Foreseeing from small pieces where a 2-RDM bound needs help: 6 electrons in 8 orbitals of [HOCH₂···H···BeH]⁺ with H1 2.39 Å from C and 1.29 Å from Be

The reacting complex [HOCH₂···H···BeH]⁺, with H1 2.39 Å from C and 1.29 Å from Be, in a straight line. Bond lengths in Å: C–O 1.41; C–H4 1.09. We keep 6 electrons in 8 localized RHF/6-31G* orbitals, and freeze the other 16. Filled in the mean field: 1 = σ(C–O), 2 = σ(C–H4), 3 = σ(H1–Be). Empty: 4 = p(Be), 5 = π*(C–O), 6 = σ*(H1–Be), 7 = σ*(C–O), 8 = σ*(C–H4).

H = Σ h_pq E_pq + ½ Σ (pq|rs)(E_pq E_rs − δ_qr E_ps), where E_pq = a_p†a_q + b_p†b_q, and a and b annihilate up and down electrons. Our bounds are for this finite model, defined by these rounded integrals, with h_pq = h_qp, (pq|rs) = (qp|rs) = (rs|pq) and all others zero. Repulsion integrals under 10 were replaced by their mean field. All energies are in millihartree.
h11 = −3299, h22 = −2947, h33 = −2012, h44 = −1150, h55 = −2521, h66 = −1130, h77 = −2265, h88 = −1967, h12 = −140, h13 = 11, h15 = −28, h17 = −81, h18 = −39, h23 = −13, h25 = 18, h27 = −86, h28 = −223, h35 = 138, h36 = −198, h37 = 16, h38 = −20, h46 = 1, h47 = 5, h48 = 1, h56 = 17, h57 = −38, h58 = 30, h67 = 9, h68 = −13, h78 = −25
(11|11) = 835, (11|22) = 402, (11|33) = 184, (11|44) = 125, (11|55) = 499, (11|66) = 159, (11|77) = 684, (11|88) = 382, (22|22) = 729, (22|33) = 200, (22|44) = 132, (22|55) = 469, (22|66) = 171, (22|77) = 461, (22|88) = 648, (33|33) = 558, (33|44) = 315, (33|55) = 249, (33|66) = 510, (33|77) = 196, (33|88) = 191, (44|44) = 365, (44|55) = 151, (44|66) = 330, (44|77) = 130, (44|88) = 128, (55|55) = 565, (55|66) = 212, (55|77) = 522, (55|88) = 436, (66|66) = 505, (66|77) = 168, (66|88) = 164, (77|77) = 650, (77|88) = 431, (88|88) = 644
(12|12) = 11, (15|15) = 22, (17|17) = 167, (18|18) = 10, (25|25) = 37, (27|27) = 30, (28|28) = 157, (34|34) = 24, (35|35) = 29, (36|36) = 115, (46|46) = 33, (57|57) = 43, (58|58) = 24, (78|78) = 22
(11|12) = 15, (11|13) = −10, (11|15) = 28, (11|17) = −103, (11|27) = 43, (11|28) = 80, (11|35) = −50, (11|36) = 21, (11|57) = −46, (11|58) = 14, (11|78) = 20, (22|12) = 10, (22|17) = 84, (22|18) = 19, (22|25) = 13, (22|28) = 22, (22|35) = −53, (22|36) = 25, (22|37) = −13, (22|38) = 10, (22|57) = 31, (22|78) = 11, (33|17) = 16, (33|25) = −16, (33|28) = 20, (33|35) = 68, (33|36) = 106, (33|37) = 11, (33|56) = 30, (44|35) = 34, (44|36) = −30, (55|15) = −14, (55|17) = 44, (55|25) = −16, (55|28) = 108, (55|35) = −60, (55|36) = 40, (66|17) = 11, (66|25) = −12, (66|28) = 14, (66|35) = 67, (66|36) = 95, (66|37) = 11, (66|56) = 29, (77|12) = 12, (77|15) = 18, (77|17) = −24, (77|27) = 27, (77|28) = 102, (77|35) = −55, (77|36) = 24, (77|57) = −19, (77|58) = 14, (77|78) = 10, (88|17) = 75, (88|18) = 16, (88|25) = 12, (88|28) = −30, (88|35) = −48, (88|36) = 23, (88|37) = −11, (88|38) = 10, (88|57) = 23
(12|27) = 15, (12|78) = 12, (15|17) = −21, (17|28) = 34, (17|35) = −10, (17|57) = 35, (18|27) = 12, (18|78) = 13, (25|28) = −11, (25|57) = 10, (25|58) = 25, (27|78) = 22, (28|35) = −16, (34|46) = −25, (35|36) = 16, (36|56) = 27

We want to raise a lower bound on the energy E of the lowest singlet. In a large molecule, trying every condition would be too slow. Can small pieces of it, as in the method of increments, tell us which to add? The variational 2-RDM (two-electron reduced density matrix) lower bound, or bootstrap, is a semidefinite program. Its unknowns are the one- and two-body moments (expectation values), and it minimizes ⟨H⟩ under conditions that the true state meets. The moments that it finds, the minimizer, need not be those of any state. They can be taken real, and averaged over spin rotations. We start with the sum rules ⟨N⟩ = 6, ⟨E_pq N⟩ = 6⟨E_pq⟩ and ⟨S²⟩ = 0, and with ⟨O†O⟩ ≥ 0 for every O that removes two electrons (the P condition), adds two (Q) or moves one (G). At each step we try several further conditions, and keep the cheapest that gains at least nine tenths as much as the best.

For orbital 1, say, α1 = a1†a1, β1 = b1†b1, α1′ = 1 − α1, n1 = E11, m1 = 2 − n1, S1 is its spin, and z1 and d1 project on zero and double occupation. A configuration lists the number of electrons in each orbital. The upper bound comes from a truncated configuration-interaction (CI) trial state, here multireference CISD (up to two electrons moved from 22200000, 20200002 or 02200020), at −11314.273. Its main configurations, with their weights rounded down, are 22200000 97.5%, 20200002 0.76%, 02200020 0.59%, 22000200 0.54%, 20202000 0.09%, 11200011 0.07%. We build several such states with the help of full CI, which is affordable here, and pick one with a small error. Full CI also guides the search, by showing how much is left to gain. Numbers are computed in floating point unless they are called proved. Proved bounds are rounded outwards. Unproved energies and gains can be off by 1 in their last digit, as we round them so that they add up. Working uses the printed numbers, an expectation value given without working uses the unrounded moments, and a 0 may be a small number rounded.

We group each empty orbital with the filled one with which it has the largest exchange integral (pq|pq), which gives {1,7}, {2,5,8} and {3,4,6}. A piece is a few of these groups, with the other orbitals frozen at their mean-field occupations. P, Q and G are exact for two electrons or two holes, so the error starts with pairs of groups. We compare them with the lowest singlet of each such piece that has two to four empty orbitals.
piece | filled orbitals | largest integral that excites both | gap
{1,2,5,7,8} | σ(C–O) and σ(C–H4) | (17|28) = 34 | 1.262
{1,3,4,6,7} | σ(C–O) and σ(H1–Be) | none | 0.075
{2,3,4,5,6,8} | σ(C–H4) and σ(H1–Be) | (28|35) = −16 | 0.445
If these errors simply added, the whole bound's would be 1.782.

Step 1. P, Q and G give −11316.703, which leaves a gap of 2.430. We show a few of the moments, rounded, in units of 10⁻⁴. We mostly pick ones that differ a lot from the trial state's, or that a test below depends on.
moment | meaning | trial state | minimizer
d7 | σ*(C–O) doubly occupied | 63 | 70
m1m3 | holes in σ(C–O) times holes in σ(H1–Be) | 3 | 177
m2n7 | holes in σ(C–H4) times electrons in σ*(C–O) | 19 | 72
m3n7 | holes in σ(H1–Be) times electrons in σ*(C–O) | 3 | 167
E71² | a pair from σ(C–O) to σ*(C–O) | −1551 | −1611
E82² | a pair from σ(C–H4) to σ*(C–H4) | −1758 | −1817
E12E87 | electrons from σ(C–H4) to σ(C–O) and from σ*(C–O) to σ*(C–H4) | −82 | −124
Against the trial state, the minimizer changes the terms of H that move no electrons by +3.84. Among the others, it saves most on moving a pair from σ(C–O) to σ*(C–O) (−1.00), then a pair from σ(C–H4) to σ*(C–H4) (−0.93), then two electrons from σ(C–O) and σ(C–H4) to σ*(C–O) and σ*(C–H4) (−0.59).
With K = n4 + n5 + n6 + n7 + n8 electrons excited, ⟨K(K − 1)⟩/⟨K⟩ would be 1 for double excitations alone. It is 1.02 in the trial state and 2.22 in the minimizer, whose excitations come in larger bunches.

To find the numbered tests, we scan thousands of simple inequalities at the minimizer, and pick a few that it breaks, favouring short ones with a large estimated gain.

Erdahl's T2 condition is ⟨O†O + OO†⟩ ≥ 0 for any sum O of products of a creator followed by two annihilators. The three-body terms cancel.
(1) This tests the amplitude for moving two electrons from σ(C–H4) and σ*(C–O) to σ(C–O) and σ*(C–H4) with the T2 operators u = b7†a1a7, v = b7†a1a5 and w = b8†a2a7, writing (u,v) for ⟨u†v + vu†⟩.
(u,u) = ⟨α1α7β7′ + α1′α7′β7⟩ = ⟨½ n7 − d7 + ⅔ S1·S7⟩ = ½(148) − 70 + ⅔(−3) = 2
(v,v) = ⟨α1α5β7′ + α1′α5′β7⟩ = ⟨½ n5 − ¼ m1n5 + ¼ m1n7 − ¼ n5n7 + ⅓ S1·S5 + ⅓ S1·S7 + ⅓ S5·S7⟩ = ½(78) − ¼(50) + ¼(285) − ¼(29) + ⅓(0) + ⅓(−3) + ⅓(0) = 89.5
(w,w) = ⟨α2α7β8′ + α2′α7′β8⟩ = ⟨½ n7 − ¼ m2n7 + ¼ m2n8 − ¼ n7n8 + ⅓ S2·S7 + ⅓ S2·S8 + ⅓ S7·S8⟩ = ½(148) − ¼(72) + ¼(370) − ¼(42) + ⅓(3) + ⅓(−6) + ⅓(−5) ≈ 135
(u,v) = ⟨a7†a5 − a7†a5α1′ − a7†a5β7⟩ = ⟨½ E75 − ½ E75n7 − ⅙ E75m1 − ⅙ E71E15⟩ = ½(−8) − ½(−14) − ⅙(−39) − ⅙(−17) ≈ 12.3
(u,w) = ⟨−a1†b8†b7a2⟩ = ⟨−⅓ E12E87 − ⅙ E82E17⟩ = −⅓(−124) − ⅙(80) = 28
(v,w) = 0
For O = 6u − v − w, (O,O) = 36(2) + 89.5 + 135 − 12(12.3) − 12(28) + 2(0) ≈ −187, which is impossible. The trial state gives 32.

T1 is like T2, but for products of three annihilators.
(2) This tests the amplitude for moving two electrons from σ(C–H4) and σ*(C–O) to σ(C–O) and σ*(C–H4) with the T1 operators u = a1b2a7, v = b1a2a7 and w = a1b1a8.
(u,u) = ⟨α1β2α7 + α1′β2′α7′⟩ = ⟨½ n7 + ¼ m1m2 − ¼ m1n7 − ¼ m2n7 − ⅓ S1·S2 + ⅓ S1·S7 − ⅓ S2·S7⟩ = ½(148) + ¼(56) − ¼(285) − ¼(72) − ⅓(−5) + ⅓(−3) − ⅓(3) ≈ −1.6, which is already impossible
(v,v) = ⟨β1α2α7 + β1′α2′α7′⟩ = ⟨½ n7 + ¼ m1m2 − ¼ m1n7 − ¼ m2n7 − ⅓ S1·S2 − ⅓ S1·S7 + ⅓ S2·S7⟩ = ½(148) + ¼(56) − ¼(285) − ¼(72) − ⅓(−5) − ⅓(−3) + ⅓(3) ≈ 2.4
(w,w) = ⟨α1β1α8 + α1′β1′α8′⟩ = ⟨½ n8 + z1 − ½ m1n8⟩ = ½(190) + 73 − ½(33) = 151.5
(u,v) = ⟨−a1†b2†b1a2⟩ = ⟨⅔ S1·S2⟩ = ⅔(−5) ≈ −3.3
(u,w) = ⟨a8†b1†b2a7⟩ = ⟨⅓ E12E87 + ⅙ E82E17⟩ = ⅓(−124) + ⅙(80) = −28
(v,w) = ⟨−a1†a8†a7a2⟩ = ⟨−⅙ E12E87 + ⅙ E82E17⟩ = −⅙(−124) + ⅙(80) = 34
For O = 3u − 2v + w, (O,O) = 9(−1.6) + 4(2.4) + 151.5 − 12(−3.3) + 6(−28) − 4(34) ≈ −118, which is impossible. The trial state gives 44.

Braces limit O to some orbitals. Doublet or quartet limits O to that spin.
A condition's cost is its number of Lagrange multipliers: one for an equation or inequality, and r(r + 1)/2 for each spin block with r rows, which makes 6304 for P, Q and G. Its gain is the rise in the bound when we add it and solve again. Its gain in its piece is defined in the same way, for the piece made of its own orbitals, with the conditions kept so far that lie there.
condition | cost | gain in its piece | gain
T1 on {1,2,5,7,8} | 875 | 1.124 | 1.275
T1 on {1,3,4,6,7} | 875 | 0.038 | 0.002
quartet T2 on {1,2,5,7,8} | 1275 | 1.216 | 1.172
quartet T2 on {1,3,4,6,7} | 1275 | 0.038 | 0.015
T1 on {2,3,4,5,6,8} | 2695 | 0.369 | 0.229
We keep T1 on {1,2,5,7,8}, and the gap falls to 1.155.

Step 2. The unit is now 10⁻⁵.
moment | meaning | trial state | minimizer
z3 | σ(H1–Be) empty | 687 | 753
m1m3 | holes in σ(C–O) times holes in σ(H1–Be) | 31 | 1592
m3n7 | holes in σ(H1–Be) times electrons in σ*(C–O) | 33 | 1448
E52² | a pair from σ(C–H4) to π*(C–O) | −6109 | −7503
E53m3 | an electron from σ(H1–Be) to π*(C–O), times holes in σ(H1–Be) | 64 | 168
⟨K(K − 1)⟩/⟨K⟩ is 2.10, against 1.02 in the trial state.

The negative eigenvalues of the whole T1 matrix, over spin orbitals, add up to −3457 in those units, with most weight on products of the orbitals 335 (8%), 235 (7%), 167 (6%) and 157 (5%). Those of T2 add up to −29108, led by 6†35 (3%), 7†17 (2%), 5†68 (2%) and 8†35 (2%).

(3) This tests the amplitude for moving an electron from σ(H1–Be) to π*(C–O) with the T2 operators u = b3†a3a6, v = b5†a3a6 and w = b5†a5a6.
(u,u) = ⟨α3β3′α6 + α3′β3α6′⟩ = ⟨½ m3 − z3 + ⅔ S3·S6⟩ = ½(1585) − 753 + ⅔(0) = 39.5
(v,v) = ⟨α3β5′α6 + α3′β5α6′⟩ = ⟨½ n6 + ¼ m3n5 − ¼ m3n6 − ¼ n5n6 + ⅓ S3·S5 + ⅓ S3·S6 + ⅓ S5·S6⟩ = ½(1182) + ¼(1126) − ¼(2355) − ¼(534) + ⅓(−47) + ⅓(0) + ⅓(−22) ≈ 127
(w,w) = ⟨α5β5′α6 + α5′β5α6′⟩ = ⟨½ n5 − d5 + ⅔ S5·S6⟩ = ½(723) − 282 + ⅔(−22) ≈ 65
(u,v) = ⟨b5†b3α3′ − b5†b3α6⟩ = ⟨½ E53m3 − ⅓ E53n6 − ⅙ E63E56⟩ = ½(168) − ⅓(−52) − ⅙(25) ≈ 97
(u,w) = ⟨−a3†b5†b3a5⟩ = ⟨⅔ S3·S5⟩ = ⅔(−47) ≈ −31
(v,w) = ⟨−a5†a3β5 + a5†a3α6⟩ = ⟨−½ E53n5 + ⅙ E53n6 − ⅙ E63E56⟩ = −½(136) + ⅙(−52) − ⅙(25) ≈ −81
For O = 3u − 2v − w, (O,O) = 9(39.5) + 4(127) + 65 − 12(97) − 6(−31) + 4(−81) = −373.5, which is impossible. The trial state gives 539.

condition | cost | gain in its piece | gain
T1 on {1,3,4,6,7} | 875 | 0.038 | 0.003
quartet T2 on {1,2,5,7,8} | 1275 | 0.108 | 0.192
quartet T2 on {1,3,4,6,7} | 1275 | 0.038 | 0.007
T1 on {2,3,4,5,6,8} | 2695 | 0.369 | 0.198
We keep quartet T2 on {1,2,5,7,8}, and the gap falls to 0.963.

Step 3. The unit is now 10⁻⁴.
moment | meaning | trial state | minimizer
m1m3 | holes in σ(C–O) times holes in σ(H1–Be) | 3 | 172
m3n5 | holes in σ(H1–Be) times electrons in π*(C–O) | 41 | 109
m3n7 | holes in σ(H1–Be) times electrons in σ*(C–O) | 3 | 152
n5n8 | electrons in π*(C–O) times electrons in σ*(C–H4) | 9 | 27
E53² | a pair from σ(H1–Be) to π*(C–O) | −504 | −644
⟨K(K − 1)⟩/⟨K⟩ is 2.07, against 1.02 in the trial state.

(4) This tests the amplitude for moving a pair from π*(C–O) to σ*(C–H4) with the T2 operators u = b8†a3a5, v = b3†a2a3 and w = b5†a3a8.
(u,u) = ⟨α3α5β8′ + α3′α5′β8⟩ = ⟨½ n5 − ¼ m3n5 + ¼ m3n8 − ¼ n5n8 + ⅓ S3·S5 + ⅓ S3·S8 + ⅓ S5·S8⟩ = ½(69) − ¼(109) + ¼(43) − ¼(27) + ⅓(−5) + ⅓(0) + ⅓(−3) ≈ 8.6
(v,v) = ⟨α2α3β3′ + α2′α3′β3⟩ = ⟨½ m3 − z3 + ⅔ S2·S3⟩ = ½(160) − 75 + ⅔(−1) ≈ 4.3
(w,w) = ⟨α3β5′α8 + α3′β5α8′⟩ = ⟨½ n8 + ¼ m3n5 − ¼ m3n8 − ¼ n5n8 + ⅓ S3·S5 + ⅓ S3·S8 + ⅓ S5·S8⟩ = ½(179) + ¼(109) − ¼(43) − ¼(27) + ⅓(−5) + ⅓(0) + ⅓(−3) ≈ 97
(u,v) = ⟨a2†b8†b3a5⟩ = ⟨⅙ E23E85 + ⅓ E83E25⟩ = ⅙(2) + ⅓(3) ≈ 1.3
(u,w) = ⟨−a8†b8†b5a5⟩ = ⟨−½ E85²⟩ = −½(65) = −32.5
(v,w) = ⟨a8†b3†b5a2⟩ = ⟨⅙ E32E85 + ⅓ E82E35⟩ = ⅙(38) + ⅓(−66) ≈ −15.7
For O = 4u + 3v + 2w, (O,O) = 16(8.6) + 9(4.3) + 4(97) + 24(1.3) + 16(−32.5) + 12(−15.7) ≈ −113, which is impossible. The trial state gives 89.

condition | cost | gain in its piece | gain
T1 on {1,3,4,6,7} | 875 | 0.038 | 0.003
quartet T2 on {1,3,4,6,7} | 1275 | 0.038 | 0.008
T1 on {2,3,4,5,6,8} | 2695 | 0.369 | 0.226
quartet T2 on {2,3,4,5,6,8} | 4095 | 0.388 | 0.172
We keep T1 on {2,3,4,5,6,8}, and the gap falls to 0.737.

Step 4.
moment | meaning | trial state | minimizer
m1m3 | holes in σ(C–O) times holes in σ(H1–Be) | 3 | 177
m2m3 | holes in σ(C–H4) times holes in σ(H1–Be) | 7 | 61
m3n7 | holes in σ(H1–Be) times electrons in σ*(C–O) | 3 | 182
E52² | a pair from σ(C–H4) to π*(C–O) | −611 | −674
E73m2 | an electron from σ(H1–Be) to σ*(C–O), times holes in σ(C–H4) | −2 | −56
Against the trial state, the minimizer changes the terms of H that move no electrons by +1.71. Among the others, it saves most on moving a pair from σ(C–H4) to π*(C–O) (−0.23), then a pair from σ(H1–Be) to σ*(H1–Be) (−0.20), then a pair from σ(C–O) to σ*(C–O) (−0.19).
⟨K(K − 1)⟩/⟨K⟩ is 2.00, against 1.02 in the trial state.

The negative eigenvalues of T1 add up to −385, led by 337 (11%), 116 (8%), 377 (8%) and 137 (6%). Those of T2 add up to −2791, led by 7†16 (5%), 6†37 (5%), 1†37 (4%) and 3†16 (4%).

(5) This tests the amplitude for moving an electron from σ(H1–Be) to σ*(C–O) with the T2 operators u = b7†a2a8, v = b3†a2a8 and w = b8†a2a7.
(u,u) = ⟨α2β7′α8 + α2′β7α8′⟩ = ⟨½ n8 + ¼ m2n7 − ¼ m2n8 − ¼ n7n8 + ⅓ S2·S7 + ⅓ S2·S8 + ⅓ S7·S8⟩ = ½(179) + ¼(44) − ¼(343) − ¼(16) + ⅓(2) + ⅓(−7) + ⅓(−6) ≈ 7.1
(v,v) = ⟨α2β3′α8 + α2′β3α8′⟩ = ⟨½ m2 − ¼ m2m3 − ¼ m2n8 + ¼ m3n8 + ⅓ S2·S3 + ⅓ S2·S8 + ⅓ S3·S8⟩ = ½(213) − ¼(61) − ¼(343) + ¼(33) + ⅓(−1) + ⅓(−7) + ⅓(0) ≈ 11.1
(w,w) = ⟨α2α7β8′ + α2′α7′β8⟩ = ⟨½ n7 − ¼ m2n7 + ¼ m2n8 − ¼ n7n8 + ⅓ S2·S7 + ⅓ S2·S8 + ⅓ S7·S8⟩ = ½(143) − ¼(44) + ¼(343) − ¼(16) + ⅓(2) + ⅓(−7) + ⅓(−6) ≈ 139
(u,v) = ⟨b7†b3α2′ − b7†b3α8⟩ = ⟨⅓ E73m2 − ⅓ E73n8 − ⅙ E72E23 − ⅙ E83E78⟩ = ⅓(−56) − ⅓(−16) − ⅙(−15) − ⅙(14) ≈ −13.2
(u,w) = ⟨−a8†b8†b7a7⟩ = ⟨−½ E87²⟩ = −½(28) = −14
(v,w) = ⟨−a8†b8†b3a7⟩ = ⟨−½ E83E87⟩ = −½(0) = 0
For O = 8u + 6v + w, (O,O) = 64(7.1) + 36(11.1) + 139 + 96(−13.2) + 16(−14) + 12(0) ≈ −498, which is impossible. The trial state gives 624.

T2′ extends T2 by letting each of its two squares add its own single annihilators, on any of the same orbitals, to O.
condition | cost | gain in its piece | gain
quartet T2 on {1,3,4,6,7} | 1275 | 0.038 | 0.012
quartet T2 on {2,3,4,5,6,8} | 4095 | 0.053 | 0.055
T2′ on {1,2,5,7,8} | 10455 | 0.028 | 0.120
T2′ on {1,3,4,6,7} | 10455 | 0.075 | 0.066
T2′ on {2,3,4,5,6,8} | 30201 | 0.075 | 0.158
We keep T2′ on {2,3,4,5,6,8}, and the gap falls to 0.579.

Step 5.
moment | meaning | trial state | minimizer
m1m3 | holes in σ(C–O) times holes in σ(H1–Be) | 3 | 161
m3n7 | holes in σ(H1–Be) times electrons in σ*(C–O) | 3 | 159
E63² | a pair from σ(H1–Be) to σ*(H1–Be) | −1474 | −1490
E73m2 | an electron from σ(H1–Be) to σ*(C–O), times holes in σ(C–H4) | −2 | −69
E83E78 | electrons from σ(H1–Be) to σ*(C–H4) and from σ*(C–H4) to σ*(C–O) | 1 | 22
⟨K(K − 1)⟩/⟨K⟩ is 1.77, against 1.02 in the trial state.

(6) This tests the amplitude for moving an electron from σ(H1–Be) to σ*(C–O) with the T1 operators u = a2b3a8 and v = a2b7a8.
(u,u) = ⟨α2β3α8 + α2′β3′α8′⟩ = ⟨½ n8 + ¼ m2m3 − ¼ m2n8 − ¼ m3n8 − ⅓ S2·S3 + ⅓ S2·S8 − ⅓ S3·S8⟩ = ½(178) + ¼(26) − ¼(342) − ¼(20) − ⅓(−1) + ⅓(−7) − ⅓(0) = 3
(v,v) = ⟨α2β7α8 + α2′β7′α8′⟩ = ⟨½ m2 − ¼ m2n7 − ¼ m2n8 + ¼ n7n8 − ⅓ S2·S7 + ⅓ S2·S8 − ⅓ S7·S8⟩ = ½(209) − ¼(39) − ¼(342) + ¼(16) − ⅓(2) + ⅓(−7) − ⅓(−5) ≈ 11.9
(u,v) = ⟨−b7†b3α2′ + b7†b3α8⟩ = ⟨−⅓ E73m2 + ⅓ E73n8 + ⅙ E72E23 + ⅙ E83E78⟩ = −⅓(−69) + ⅓(−25) + ⅙(−27) + ⅙(22) ≈ 13.8
For O = 2u − v, (O,O) = 4(3) + 11.9 − 4(13.8) ≈ −31, which is impossible. The trial state gives 18.6.

condition | cost | gain in its piece | gain
T1 on {1,3,4,6,7} | 875 | 0.038 | 0.003
quartet T2 on {1,3,4,6,7} | 1275 | 0.038 | 0.008
T2′ on {1,2,5,7,8} | 10455 | 0.028 | 0.107
We keep T2′ on {1,2,5,7,8}, and the gap falls to 0.472.

At two of the five steps, a condition with the largest gain in its piece also gained most in the whole. But at one of those steps it shared that largest gain with one that did worse in the whole. These five additions cost 45501. Leaving out each addition in turn would lose 0.002, 0.000, 0.014, 0.145 and 0.107. So quartet T2 on {1,2,5,7,8} could now be dropped. For comparison, P, Q and G would leave 0.666 with all of T1 at a cost of 15792, or 0.140 with all of T2′ at a cost of 164856.

For the conditions that we kept, the Lagrange multipliers write H as a constant plus terms with nonnegative expectation values (a sum-of-squares certificate, too long to print). Rounding them and the trial state, checking in exact arithmetic and rounding the result outwards proves −11314.746 ≤ E ≤ −11314.273.
Evaluating the certificate in the trial state shows where the remaining gap is, rounded so as to add up: 0.052 in P, 0.035 in Q, 0.229 in G, 0.007 in T1 on {1,2,5,7,8}, 0.002 in quartet T2 on {1,2,5,7,8}, 0.013 in T1 on {2,3,4,5,6,8}, 0.068 in T2′ on {2,3,4,5,6,8} and 0.066 in T2′ on {1,2,5,7,8}. Full CI gives −11314.388, so 0.115 of the gap is the trial state's own error.